Weighted cluster bounds for the Kondo–Hubbard model on the square bilayer at n = 1

Spin-½ electrons move on an infinite two-dimensional lattice with sites A and B in each cell. Each site i also has a localized spin ½, labelled i′. Each cell's bonds, with the far end's cell offset in brackets, are of two types:
  α: A–A(1,0), B–B(1,0), A–A(0,1), B–B(0,1)
  β (between the layers): A–B
Each site has five bonds.

  H = −Σ_bonds t T_ij + Σ_sites [(U/2) q_i² + J_K S_i·S_i′],

with T_ij = Σ_σ (c†_iσ c_jσ + h.c.), q_i = n_i − 1 and S_i the spin at i. Here t = 1, U = 1 and J_K = −8. There is n = 1 electron per site, and e is the ground-state energy per site. How well do clusters of 2 to 6 sites, and stars, bound e from below?

Bounds are rounded outwards (lower ones down, upper ones up), and levels are rounded down unless marked “about”. Unless stated otherwise, gaps and percentages come from the printed numbers.

Single bonds. Sharing each site's terms equally among its bonds writes H as a sum of two-site operators h.
  α, 4 per cell: h = −T_12 − 1.6(S_1·S_1′ + S_2·S_2′) + 0.1(q_1² + q_2²). With N = 0 to 4 electrons the lowest levels are 0.2, −1.3, −2.1847, −1.3 and 0.2.
  β, 1 per cell: the same h as α.
The minima add, so e ≥ [4 × (−2.1847) − 2.1847]/2 ≥ −5.4618.

Stars. Give each site its own terms and half of each of its bonds. Its neighbours then enter through a single orbital 2, with hopping ½√(Σt²).
  Σt² = 5 × 1², so h = −√1.25 T_12 − 8 S_1·S_1′ + 0.5 q_1², with lowest levels 0.5, −0.75 − 0.75√5 ≥ −2.4271, −3.0872, −0.75 − 0.75√5 ≥ −2.4271 and 0.5 for N = 0 to 4.
So e ≥ 2 × (−3.0872)/2 = −3.0872.

Upper bounds come from trial states. Uncorrelated sites, filled at random so as to minimize just the on-site terms, have energy −2. A Fermi sea among frozen local spins (hardly any net spin) gives e ≤ −2.7677. Separate strips holding 3/5 of the bonds, in matrix-product states of bond dimension 50, give e ≤ −2.5391. A gap is the distance from a lower bound to −2.7677, relative to the energy −2 + 2.7677 = 0.7677 gained over the uncorrelated sites.

Anderson's clusters. Averaging a ground state over the lattice's symmetries keeps its energy and gives equivalent terms equal means. All sites are equivalent. So if a cluster operator h has the same total coefficient, for each type of term, as one cell of H, then 2e = ⟨h⟩, which is at least the lowest level λ of h over all sectors of particle number and Sᶻ. Particle–hole symmetry makes a chemical potential unnecessary. A cluster's means refer to the lowest state of h, or to a mixture if there are several. The table gives the lower bound on e when each total is shared equally, and when the shares are optimized. Sites are named by position, so B10 is site B of cell (1,0).
row | sites | shape | bonds | largest sector | equal weights | optimized | gap | seconds
(a) | A00 B00 A01 | path | 1α 1β | 56 | −5.0092 | −4.6651 | 247% | <0.1
(b) | A00 B00 A01 B01 | 4-ring | 2α 2β | 346 | −4.5717 | −4.5717 | 235% | <0.1
(c) | A00 B00 A01 A10 | star | 2α 1β | 346 | −4.1056 | −3.6969 | 121% | 0.3
(d) | A00 B00 A01 B01 A10 | 4-ring, one dangling site | 3α 2β | 2252 | −4.0584 | −3.6915 | 120% | 6
(e) | A00 A01 B01 A02 A11 | star | 3α 1β | 2252 | −3.7782 | −3.3043 | 70% | 6
(f) | A00 B00 A01 B01 A10 B10 | two 4-rings | 4α 3β | 15184 | −3.8587 | −3.6684 | 117% | 48
(g) | A01 A10 A11 B11 A12 A21 | star | 4α 1β | 15184 | −3.6071 | −3.0860 | 41% | 370
With equal weights (f) loses to some smaller cluster. Optimized, (e) with 5 sites beats every equal-weight row. At equal size, optimized (c) beats (b), (e) beats (d) and (g) beats (f) despite having fewer bonds.

Number the sites as listed, from 1. Row (a) has bonds α 13, β 12. Its optimized weights round to
  h = −4 T_13 − T_12 − 11.91 S_1·S_1′ − 4.09 S_3·S_3′ + 0.96 q_1² − 0.01 q_2² + 0.05 q_3².
With 0, 1, 2, … electrons the lowest levels are about 1.00, −5.85, −9.329, −9.330, −9.329, −5.85, 1.00. The proved minimum gives e ≥ −9.3304/2 = −4.6652. A separate certificate, not shown, has less rounded coefficients, and its own minimum over all particle numbers gives −4.6651.

Row (c) has bonds α 13 14, β 12. Its optimized weights round to
  h = −4(T_13 + T_14)/2 − T_12 − 13.62 S_1·S_1′ − 0.01 S_2·S_2′ − 2.37(S_3·S_3′ + S_4·S_4′)/2 + 1.7 q_1² − 0.7(q_3² + q_4²)/2.
The levels are about 1.00, −5.48, −7.368, −7.392, −7.394, −7.392, −7.368, −5.48, 1.00. The proved minimum gives e ≥ −7.3943/2 ≥ −3.6972. A separate certificate with less rounded coefficients gives −3.6969.

Row (e) has bonds α 12 24 25, β 23. In its certificate, h is the sum over rows of the coefficient times the average of the operators.
operators | equal share | mean at equal shares (uncertified) | optimized coefficient, rounded
S_i·S_i′, total −16:
  S_1·S_1′, S_4·S_4′, S_5·S_5′ | 3/5 | 0.21 | −1.98
  S_2·S_2′ | 1/5 | 0.11 | −13.81
  S_3·S_3′ | 1/5 | 0.22 | −0.21
q_i², total 1:
  q_1², q_4², q_5² | 3/5 | 0.17 | −0.55
  q_2² | 1/5 | 0.42 | 1.61
  q_3² | 1/5 | 0.10 | −0.06
The terms that leave no choice add −4(T_12 + T_24 + T_25)/3 − T_23.
The levels are about 1.00, −5.10, −6.589, −6.603, −6.609, −6.609, −6.609, −6.603, −6.589, −5.10, 1.00. The proved minimum gives e ≥ −6.6093/2 ≥ −3.3047. A separate certificate with less rounded coefficients gives −3.3043. Equal weights let ⟨q_2²⟩ exceed ⟨q_3²⟩ by 0.32, and the optimum brings both to about 0.26.

Reweighting (e) gains 0.4739, or 47% of its gap at equal weights. By the unrounded bounds of separate runs, reweighting only S_i·S_i′ gives 87% of that gain and only q_i² gives 86%.

The gap 0.5366 of (e) splits among the terms of H by the difference of their uncertified means:
term | coefficient per site | mean in the bound | in the best trial state | part of the gap
T_ij on α bonds | −2 | 0.84452 | 0.50803 | 0.6730
T_ij on β bonds | −0.5 | 0.63631 | 0.49808 | 0.0691
S_i·S_i′ | −8 | 0.17850 | 0.19923 | −0.1658
q_i² | 0.5 | 0.26184 | 0.18246 | −0.0397

Result: −3.0860 ≤ e ≤ −2.7677, a gap of 41%. The lower bound comes from row (g), by a separate certificate that is not shown.